Bounds on the magnetization curve of the mixed-spin (1/2, 1) Heisenberg antiferromagnet on a bond-depleted body-centred cubic lattice, J = (2/3, 2/3, 1)

Spins 1/2 (A sites) and 1 (B sites) sit on an infinite body-centred cubic lattice with 1/6 of its bonds removed. Its 3D cell has three sites (A1, A2, B), and B(−1,−1,0) is B shifted by (−1,−1,0) cells. Each cell's ten bonds form three symmetry classes:
class 1, J₁ = 2/3: A1–B, A1–B(−1,−1,0), A2–B, A2–B(1,1,0) (making one-dimensional strands)
class 2, J₂ = 2/3: A1–A2(0,0,1), A1–A2(−1,−1,1) (making chains)
class 3, J₃ = 1: A1–A1(1,0,0), A1–A1(0,1,0), A2–A2(1,0,0), A2–A2(0,1,0) (making sheets)
H = Σ J Sᵢ·Sⱼ − h Σ Sᶻᵢ counts each bond once, with ħ = 1. Bound the ground-state energy per site e at every h ≥ 0, and the field h* at which all spins become polarized.

Decimal bounds and ranges are rounded outwards (lower ends down, upper ends up). Gaps and the trial energy's size come from the rounded bounds.

Let c₁, c₂, c₃ be the mean of ⟨S·S⟩ over each class, and m that of ⟨Sᶻ⟩, which by site letter is m = (2/3)m(A) + (1/3)m(B). Then e = (8/9)c₁ + (4/9)c₂ + (4/3)c₃ − hm. A piece with total spin T has Tᶻ ≤ T, so any rising line under its levels, plotted against T, is an operator inequality in Tᶻ. Averaged over the piece's symmetry copies, it holds for these means in any state. S₁, S₂, … are a piece's spins as listed, and a sum of spins shares its letter with its quantum number.

The bond A1–B has levels −1, 1/2 at T = 1/2, 3/2, so c₁ ≥ max[−1, (3/2)m(A) + (3/2)m(B) − 7/4].
The bond A1–A2(0,0,1) has levels −3/4, 1/4 at T = 0, 1, so c₂ ≥ max[−3/4, 2m(A) − 3/4].
The bond A1–A1(1,0,0) likewise gives c₃ ≥ max[−3/4, 2m(A) − 3/4].
(a) On the eight-arm star {A1, A1(1,0,0), A1(−1,0,0), A1(0,1,0), A1(0,−1,0), A2(0,0,1), A2(−1,−1,1), B, B(−1,−1,0)}, K = S₂+…+S₉ and T = S₁+K give S₁·K = (1/2)T(T+1) − (1/2)K(K+1) − 3/8. Its lowest level for each T is −1, −3/2, −2, −5/2, −3, 5/2 at T = 1/2, 3/2, 5/2, 7/2, 9/2, 11/2, and Tᶻ averages to 7m(A) + 2m(B). So
  2c₁ + 2c₂ + 4c₃ ≥ max[−3, (77/2)m(A) + 11m(B) − 111/4].
(b) On the square {A1, A1(1,1,0), A1(1,0,0), A1(0,1,0)} (opposite corners first), K = S₁+S₂, L = S₃+S₄ and T = K+L give K·L = (1/2)T(T+1) − (1/2)L(L+1) − (1/2)K(K+1). Its lowest level for each T is −2, −1, 1 at T = 0, 1, 2, and Tᶻ averages to 4m(A). So
  4c₃ ≥ max[−2, 4m(A) − 2, 8m(A) − 3].
(c) On the two-arm star {A1, B, B(−1,−1,0)}, K = S₂+S₃ and T = S₁+K give S₁·K = (1/2)T(T+1) − (1/2)K(K+1) − 3/8. Its lowest level for each T is −1, −3/2, 1 at T = 1/2, 3/2, 5/2, and Tᶻ averages to m(A) + 2m(B). So
  2c₁ ≥ max[−3/2, (5/2)m(A) + 5m(B) − 21/4].

Minimizing e under these, with c₁ ≤ 1/2, c₂ ≤ 1/4, c₃ ≤ 1/4, |m(A)| ≤ 1/2 and |m(B)| ≤ 1, gives a broken line:
h | optimal c₁, c₂, c₃ | optimal m(A), m(B) | e ≥
0 to 4/3 | −3/4, 1/4, −1/2 | 0, 2/3 | −11/9 − (2/9)h
4/3 to 12/5 | −3/4, −1/4, −1/4 | 1/4, 5/12 | −10/9 − (11/36)h
12/5 to 140/27 | −41/188, −97/188, −18/47 | 11/94, 85/94 | −395/423 − (107/282)h
140/27 to 20/3 | 1/32, −1/4, −1/4 | 1/4, 15/16 | −5/12 − (23/48)h
20/3 to 7 | 3/16, −1/4, −1/4 | 1/4, 1 | −5/18 − (1/2)h
above 7 | 1/2, 1/4, 1/4 | 1/2, 1 | 8/9 − (2/3)h
As e is concave in h, and its slope is at least −2/3, only the corners need proof, each by a positive combination of the inequalities. For example:
  h = 0: e = (2/9)(−c₂) + (2/3)(c₁ + c₂ + 2c₃) + (2/9)c₁ ≥ −1/18 − 1 − 1/6 = −11/9
  h = 140/27: e = (20/81)(2c₁ − 3m(A) − 3m(B)) + (4/9)(c₂ − 2m(A)) + (4/3)(c₃ − m(A)) + (8/81)(4c₁ − 5m(A) − 10m(B)) ≥ −70/81 − 1/3 − 2/3 − 28/27 = −235/81
  h = 7: e = (1/9)(−m(B)) + (4/9)(c₂ − 2m(A)) + (4/3)(c₃ − 2m(A)) + (2/9)(4c₁ − 5m(A) − 10m(B)) ≥ −1/9 − 1/3 − 1 − 7/3 = −34/9

Trial states give upper bounds. In the cone state the spins have azimuth 0° at A1, 0° at A2, 180° at B, advancing by 180°, 180° and 180° per cell along the axes, and one polar angle θ. So e ≤ −(8/9) sin²θ + (8/9) cos²θ − (2/3)h cos θ, which is least at cos θ = (3/16)h, up to 1.
State 1 has all spins up: c₁ = 1/2, c₂ = 1/4, c₃ = 1/4 and m = 2/3, so e ≤ 8/9 − (2/3)h.

The pieces are added one at a time below. Gaps are relative to 0.888, the size of the trial energy at h = 0. The last column is what the inequalities allow once e is at most the trial energy, before that is rounded.
h | e ≥ from bonds | with (a) | with (b) | with (c) | e ≤ | gap | m over its saturated value
0 | −2.223 | −1.278 | −1.278 | −1.223 | −0.888 (cone) | 38% | ≤ 0.59
1 | −2.389 | −1.507 | −1.487 | −1.445 | −0.951 (cone) | 56% | ≤ 0.70
2 | −2.556 | −1.778 | −1.723 | −1.723 | −1.138 (cone) | 66% | ≤ 0.80
3 | −2.723 | −2.171 | −2.081 | −2.073 | −1.451 (cone) | 70% | 0.11 to 0.88
4 | −2.889 | −2.593 | −2.475 | −2.452 | −1.888 (cone) | 64% | 0.25 to 0.95
5 | −3.223 | −3.015 | −2.869 | −2.831 | −2.451 (cone) | 43% | 0.38 to 1.00
6 | −3.556 | −3.438 | −3.334 | −3.292 | −3.111 (state 1) | 20% | 0.52 to 1.00

Above h = 7 the lower bound equals the polarized state's energy, so h* ≤ 7. The cone is lower than that state up to h = 16/3. Small tilts εu, with u = 4, 4, −1 on A1, A2, B and reversed with each step along the first, second or third axis, do better. As Σ(uᵢ − uⱼ)² is 100, 128 and 256 by class, they change a cell's energy by ε²/2 times hΣSᵢuᵢ² − ΣJSᵢSⱼ(uᵢ − uⱼ)² = 17h − 356/3, which is negative for h < 356/51. So 6.980 ≤ h* ≤ 7.000.